Delsarte–Yudin bounds for 52 particles on the sphere S³ with the flat-topped repulsion exp(−r⁴)

N = 52 classical particles lie on the unit sphere in ℝ⁴, and r is the chord between two. The energy E sums exp(−r⁴) over all 1326 pairs, and E₀ is its minimum. Particles may coincide.

Bounds are rounded outwards (lower ones down, upper ones up). Gaps and the slack on the trial come from the printed bounds.

Write exp(−r⁴) as f(t), with t = x·y = 1 − r²/2. The zonal polynomials of S³ are P₁ = t, P₂ = (4t² − 1)/3, P₃ = 2t³ − t, P₄ = (16t⁴ − 12t² + 1)/5, P₅ = (16t⁵ − 16t³ + 3t)/3, … By the addition theorem, each structure factor S_k = 1 + (1/26) Σ_pairs P_k(t) is a sum of squares. For h = Σ c_k P_k,
E = 1352 c₀ − 26 h(1) + Σ_pairs (f − h) + 26 Σ_(k≥1) c_k S_k,
so E₀ ≥ 1352 c₀ − 26 h(1) if h ≤ f and c₁, c₂, … ≥ 0. Numerically f = 0.176 + 0.454 P₁ + 0.453 P₂ + 0.173 P₃ − 0.0856 P₄ − 0.138 P₅ − 0.0615 P₆ + … The negative P₄ term rules out h = f.

Linear programs find h, and interval arithmetic proves h ≤ f. The dual optimum (uncertified) gives a particle w partners at each contact point t, and its first negative S_k shows the least degree worth trying next.
degree | t (w) with w ≥ 0.01 | f(t) | lower bound | next S_k ≤ −0.002 (k ≤ 20) | seconds
1 | −0.02 (51) | 0.016 | 20 | S₂ = −16 | 0.04
2 | −1 (10), 0.22 (41) | 1×10⁻⁷, 0.088 | 93.4 | S₃ = −17 | 0.04
3 | −0.735 (13.3), 0.136 (33.5), 1 (4.2) | 6×10⁻⁶, 0.05, 1 | 153.19 | S₆ = −0.046 | 0.03
6 | −0.734 (13.3), 0.138 (33.5), 1 (4.2) | 6×10⁻⁶, 0.051, 1 | 153.19 | – | 0.04

The best of 300 descents puts the particles on 12 sites, to within r = 0.02: 4 sites holding 5 and 8 sites holding 4. Pairs of sites lie at t = −0.820 (×4), −0.738 (×4), −0.593 (×12), −0.331 (×6), 0.158 (×6), 0.217 (×6), 0.219 (×4), 0.239 (×12), 0.283 (×12). Its S_k start 0.027, 0.035, 0.024, 4.1, 11, 4.3. Its verified energy gives 153.19 ≤ E₀ ≤ 160.27. Random positions average 232.88, so the correlation energy (the amount that the upper bound saves) is 72.61. Relative to the correlation energy, the gap is 193% at degree 1, 92% at 2, 9.8% at 3 and 9.8% at 6.

A short certificate is exactly
h = 0.13252 + 0.3562 P₁ + 0.3575 P₂ + 0.1537 P₃,
with h ≤ f proved on 16 subintervals. It has h(1) = 0.99992 against f(1) = 1, so E₀ ≥ 153.16. Its slack on the trial is 7.11. From unrounded values, the S_k supply 9.4% of that, including S₁ (3.5%) and S₂ (4.6%). The table shares out the rest, assigning the trial's pairs to the nearest local minimum of f − h.
t | P₁, P₂, P₃ | f | h | pairs | share of slack
−0.735 | −0.735, 0.387, −0.059 | 0.00001 | −0.00003 | 480 | 31.1%
0.136 | 0.136, −0.309, −0.131 | 0.05049 | 0.05048 | 758 | 59.4%
1 | 1, 1, 1 | 1.00000 | 0.99992 | 88 | 0.1%

The same h gives E₀ ≥ 0.06626N² − 0.49996N for every N.
N | lower | trial's sites × occupancy | upper
50 | 140.65 | 3×5 + 8×4 + 1×3 | 147.54
51 | 146.84 | 3×5 + 9×4 | 153.75
52 | 153.16 | 4×5 + 8×4 | 160.27
53 | 159.62 | 5×5 + 7×4 | 167.11
54 | 166.21 | 6×5 + 6×4 | 173.99

Must particles come close? If all pairs have r ≥ r₀, h ≤ f is only needed there, and degree 20 gives E ≥ 154.34 for r₀ = 0.1, E ≥ 159.25 for r₀ = 0.2 and E ≥ 167.64 for r₀ = 0.3. The last exceeds the upper bound, so every ground state has a pair with r < 0.3.